Density-matrix bounds for FSS as the S1–F bond stretches, (5e, 5o)

The model geometry is Cs, with these bond lengths in Å: S1–F 1.65; S1–S2 1.90. Angle: S2–S1–F 109°. From there S1–F is set to r = 1.4, 1.65, 2, 2.4, 2.8, 3.3 and 4.1 Å, the pieces moving rigidly. At each point H is the Coulomb Hamiltonian of 5 electrons in the 5 natural orbitals of a ²A″ CASSCF/def2-SVP solution, with 18 inner orbitals (14 a′, 4 a″) kept full. This finite model is defined by its integrals in double precision, and its lower bounds say nothing about the continuum.

Orbitals at 1.65 Å (Cs labels; main atomic weights):
1 (a′): σ(S1–S2); S2 3p 52%, S1 3p 39%
2 (a′): σ(S1–F); F 2p 72%, S1 3p 23%
3 (a″): π*(S1–S2); S2 3p 75%, S1 3p 24%
4 (a′): σ*(S1–F); S1 3p 47%, F 2p 20%, non-valence 11%
5 (a′): σ*(S1–S2); S2 3p 36%, S1 3p 32%, non-valence 19%

E(r) is H's lowest doublet eigenvalue, in millihartree (mEh) from −894.108 hartree. The correlation energy will mean its depth below Φ, the high-spin determinant of these orbitals with most weight in that state. How do the lower bounds hold up along this path, and what do they prove about its shape?

Energy bounds are rounded outwards (lower ones down, upper ones up). The gaps and percentages that follow come from the printed numbers, and are rounded up where marked ≤.

⟨H⟩ is linear in the one- and two-electron density matrices (the moments), so its minimum under conditions that every state obeys is a lower bound, here certified in interval arithmetic. The minimizing moments are called the optimum. With annihilators a, occupations n = a†a and their total N, ⟨B†B⟩ ≥ 0 for any linear combination B of monomials aa (D), a†a† (Q) or a†a (G). For aaa (T1) or a†aa (T2), the three-electron terms cancel in ⟨B†B + BB†⟩ ≥ 0. With S_z = S = 1/2, the sum rules are ⟨X(N↑ − 3)⟩ = ⟨X(N↓ − 2)⟩ = ⟨XS₊⟩ = 0 for X = 1 or a†a.

Full CI gives the trial state Ψ (²A″), which is numerically exact, so the gaps below are the lower bounds' own slack.
r | natural occupations | weight of Φ | correlation energy | E ≤
1.4 Å | 1.99 1.98 1.00 0.02 0.01 | 0.99 | 28.3 | 9.580
1.65 Å | 1.98 1.97 1.00 0.03 0.01 | 0.98 | 38.5 | −38.777
2 Å | 1.98 1.88 1.00 0.12 0.02 | 0.93 | 63.2 | −13.780
2.4 Å | 1.98 1.60 1.00 0.40 0.02 | 0.78 | 119 | 14.850
2.8 Å | 1.98 1.28 1.00 0.72 0.02 | 0.56 | 185 | 23.662
3.3 Å | 1.98 1.10 1.00 0.90 0.02 | 0.43 | 239 | 25.101
4.1 Å | 1.98 1.02 1.00 0.98 0.02 | 0.38 | 279 | 25.680
At 2.8 Å, 3.3 Å and 4.1 Å, Φ is a poor reference. It may lie well above the Hartree–Fock determinant, which would make the relative gaps there look smaller.

Lower bounds, with each gap as a share of the correlation energy:
r | DQ | DQG | DQG+T1 | DQG+T1+T2
1.4 Å | −7.71 (61%) | 9.364 (0.76%) | 9.573 (0.025%) | 9.579 (≤ 0.0036%)
1.65 Å | −60.2 (56%) | −39.085 (0.80%) | −38.797 (0.052%) | −38.778 (≤ 0.0026%)
2 Å | −31.22 (28%) | −14.216 (0.69%) | −13.817 (0.059%) | −13.781 (≤ 0.0016%)
2.4 Å | −4.09 (16%) | 14.389 (0.39%) | 14.784 (0.055%) | 14.849 (≤ 0.00085%)
2.8 Å | 8.18 (8.4%) | 23.351 (0.17%) | 23.627 (0.019%) | 23.660 (≤ 0.0011%)
3.3 Å | 14.07 (4.6%) | 24.905 (0.082%) | 25.094 (0.0029%) | 25.100 (≤ 0.00042%)
4.1 Å | 16.92 (3.1%) | 25.505 (0.063%) | 25.678 (≤ 0.00072%) | 25.679 (≤ 0.00036%)
mean seconds | 0.09 | 0.2 | 0.3 | 1.3

Next is the DQG optimum, uncertified. An eigenvalue is the least value of a condition's mean square over B with coefficients of norm 1 (– if above −10⁻⁵).
r | DQG gap | largest difference from Ψ's occupations | T1 eigenvalue | T2 eigenvalue | gap closed by T1
1.4 Å | 0.216 | 0.0003 | −0.00033 | −0.00054 | 97%
1.65 Å | 0.308 | 0.0004 | −0.00059 | −0.00089 | 94%
2 Å | 0.436 | 0.0006 | −0.0013 | −0.0019 | 92%
2.4 Å | 0.461 | 0.0007 | −0.0023 | −0.0034 | 86%
2.8 Å | 0.311 | 0.0007 | −0.0055 | −0.0072 | 89%
3.3 Å | 0.196 | 0.0005 | −0.0054 | −0.0074 | 96%
4.1 Å | 0.175 | 0.0004 | −0.0055 | −0.0073 | 99%

At 1.65 Å, Ψ has the leading weights |22100⟩ 0.976, |20120⟩ 0.014, |02102⟩ 0.0049 (digits are occupations of that point's natural orbitals, in order). The DQG optimum violates T1, for example on orbitals 1 [σ(S1–S2)], 2 [σ(S1–F)] and 4 [σ*(S1–F)]. Take B₁ = a₄↓a₂↓a₂↑ and B₂ = a₄↓a₂↑a₁↓ (braces are anticommutators).
rounded mean of | Ψ | DQG
{B₁†, B₁} = n₂↑n₂↓n₄↓ + (1−n₂↑)(1−n₂↓)(1−n₄↓) = 1 − n₂↑ − n₂↓ − n₄↓ + n₂↑n₂↓ + n₂↑n₄↓ + n₂↓n₄↓ | 0.00257 | 0.00246
{B₂†, B₂} = n₁↓n₂↑n₄↓ + (1−n₁↓)(1−n₂↑)(1−n₄↓) | 0.00020 | 0.00013
{B₁†, B₂} = −[n₂↑n₄↓ − (1−n₂↑)(1−n₄↓)]a†₂↓a₁↓ = (1 − n₂↑ − n₄↓)a†₂↓a₁↓ | −0.00063 | −0.00088
In the last column the cross term's size exceeds the Cauchy–Schwarz limit √(0.00246×0.00013) = 0.00057. For B = B₁ + 2B₂, ⟨B†B + BB†⟩ = 0.00246 + 4×0.00013 − 4×0.00088 = −0.00054, against 0.00085 in Ψ. Alone, this 2×2 block gives E ≥ −39.082, closing 1.0% of the gap.

That optimum also violates T2, for example on orbitals 2 [σ(S1–F)], 4 [σ*(S1–F)] and 5 [σ*(S1–S2)]. Take B₁ = a†₄↑a₄↓a₂↑ and B₂ = a†₅↑a₄↓a₂↑.
rounded mean of | Ψ | DQG
{B₁†, B₁} = n₂↑(1−n₄↑)n₄↓ + (1−n₂↑)n₄↑(1−n₄↓) = n₄↑ − n₂↑n₄↑ + n₂↑n₄↓ − n₄↑n₄↓ | 0.00224 | 0.00178
{B₂†, B₂} = n₂↑n₄↓(1−n₅↑) + (1−n₂↑)(1−n₄↓)n₅↑ | 0.00077 | 0.00082
{B₁†, B₂} = −[n₂↑n₄↓ − (1−n₂↑)(1−n₄↓)]a†₅↑a₄↑ = (1 − n₂↑ − n₄↓)a†₅↑a₄↑ | 0.00110 | 0.00137
In the last column the cross term's size exceeds the Cauchy–Schwarz limit √(0.00178×0.00082) = 0.00121. For B = 2B₁ − 3B₂, ⟨B†B + BB†⟩ = 4×0.00178 + 9×0.00082 − 12×0.00137 = −0.00194, against 0.00269 in Ψ. Alone, this 2×2 block gives E ≥ −39.083, closing 0.6% of the gap.

At 2.4 Å, where the DQG gap is largest in mEh, Ψ has the leading weights |22100⟩ 0.784, |20120⟩ 0.185, |21110⟩ 0.022. The DQG optimum violates T1, for example on orbitals 1 [σ(S1–S2)], 2 [σ(S1–F)], 4 [σ*(S1–F)] and 5 [σ*(S1–S2)]. Take B₁ = a₅↓a₄↑a₁↑ and B₂ = a₅↑a₂↓a₁↑.
rounded mean of | Ψ | DQG
{B₁†, B₁} = n₁↑n₄↑n₅↓ + (1−n₁↑)(1−n₄↑)(1−n₅↓) = 1 − n₁↑ − n₄↑ − n₅↓ + n₁↑n₄↑ + n₁↑n₅↓ + n₄↑n₅↓ | 0.0003 | 0.0006
{B₂†, B₂} = n₁↑n₂↓n₅↑ + (1−n₁↑)(1−n₂↓)(1−n₅↑) | 0.0002 | 0.0000
{B₁†, B₂} = [n₁↑ + (1−n₁↑)]a†₄↑a†₅↓a₅↑a₂↓ = a†₄↑a†₅↓a₅↑a₂↓ | 0.0000 | −0.0013
In the last column B₂ has a mean square of about zero, which by Cauchy–Schwarz leaves no room for such a cross term. For B = B₁ + B₂, ⟨B†B + BB†⟩ = 0.0006 + 0.0000 − 2×0.0013 = −0.0020, against 0.0005 in Ψ. Alone, this 2×2 block gives E ≥ 14.402, closing 2.8% of the gap.

That optimum also violates T2, for example on orbitals 1 [σ(S1–S2)], 2 [σ(S1–F)], 4 [σ*(S1–F)] and 5 [σ*(S1–S2)]. Take B₁ = a†₂↓a₅↓a₁↑ and B₂ = a†₄↑a₅↑a₁↑.
rounded mean of | Ψ | DQG
{B₁†, B₁} = n₁↑(1−n₂↓)n₅↓ + (1−n₁↑)n₂↓(1−n₅↓) = n₂↓ − n₁↑n₂↓ + n₁↑n₅↓ − n₂↓n₅↓ | 0.0003 | 0.0007
{B₂†, B₂} = n₁↑(1−n₄↑)n₅↑ + (1−n₁↑)n₄↑(1−n₅↑) | 0.0004 | 0.0002
{B₁†, B₂} = −[n₁↑ + (1−n₁↑)]a†₄↑a†₅↓a₅↑a₂↓ = −a†₄↑a†₅↓a₅↑a₂↓ | 0.0000 | 0.0013
In the last column the cross term's size exceeds the Cauchy–Schwarz limit √(0.0007×0.0002) = 0.0004. For B = B₁ − B₂, ⟨B†B + BB†⟩ = 0.0007 + 0.0002 − 2×0.0013 = −0.0017, against 0.0007 in Ψ. Alone, this 2×2 block gives E ≥ 14.398, closing 2.0% of the gap.

At 4.1 Å, Ψ has the leading weights |22100⟩ 0.382, |20120⟩ 0.363, |21110⟩ 0.247. The DQG optimum violates T2, for example on orbitals 1 [σ(S1–S2)], 2 [σ(S1–F)], 4 [σ*(S1–F)] and 5 [σ*(S1–S2)]. Take B₁ = a†₄↑a₅↑a₁↓ and B₂ = a†₂↓a₅↓a₁↓.
rounded mean of | Ψ | DQG
{B₁†, B₁} = n₁↓(1−n₄↑)n₅↑ + (1−n₁↓)n₄↑(1−n₅↑) = n₄↑ − n₁↓n₄↑ + n₁↓n₅↑ − n₄↑n₅↑ | 0.0000 | 0.0010
{B₂†, B₂} = n₁↓(1−n₂↓)n₅↓ + (1−n₁↓)n₂↓(1−n₅↓) | 0.0000 | 0.0000
{B₁†, B₂} = −[n₁↓ + (1−n₁↓)]a†₂↓a†₅↑a₅↓a₄↑ = −a†₂↓a†₅↑a₅↓a₄↑ | 0.0000 | −0.0042
In the last column B₂ has a mean square of about zero, which by Cauchy–Schwarz leaves no room for such a cross term. For B = B₁ + B₂, ⟨B†B + BB†⟩ = 0.0010 + 0.0000 − 2×0.0042 = −0.0074, against 0.0000 in Ψ. Alone, this 2×2 block, the better of two tried, gives E ≥ 25.608, closing 59% of the gap.

One point's lower bound and another's upper bound enclose E(4.1 Å) − E(1.65 Å), which the trial energies put at 64.457.
conditions | at least | at most | width over that
DQG | 25.505 − (−38.777) = 64.282 | 25.680 − (−39.085) = 64.765 | 0.75%
DQG+T1 | 25.678 − (−38.777) = 64.455 | 25.680 − (−38.797) = 64.477 | 0.034%
DQG+T1+T2 | 25.679 − (−38.777) = 64.456 | 25.680 − (−38.778) = 64.458 | 0.0031%
DQ proves that 1.65 Å is the lowest of these points in this orbital space.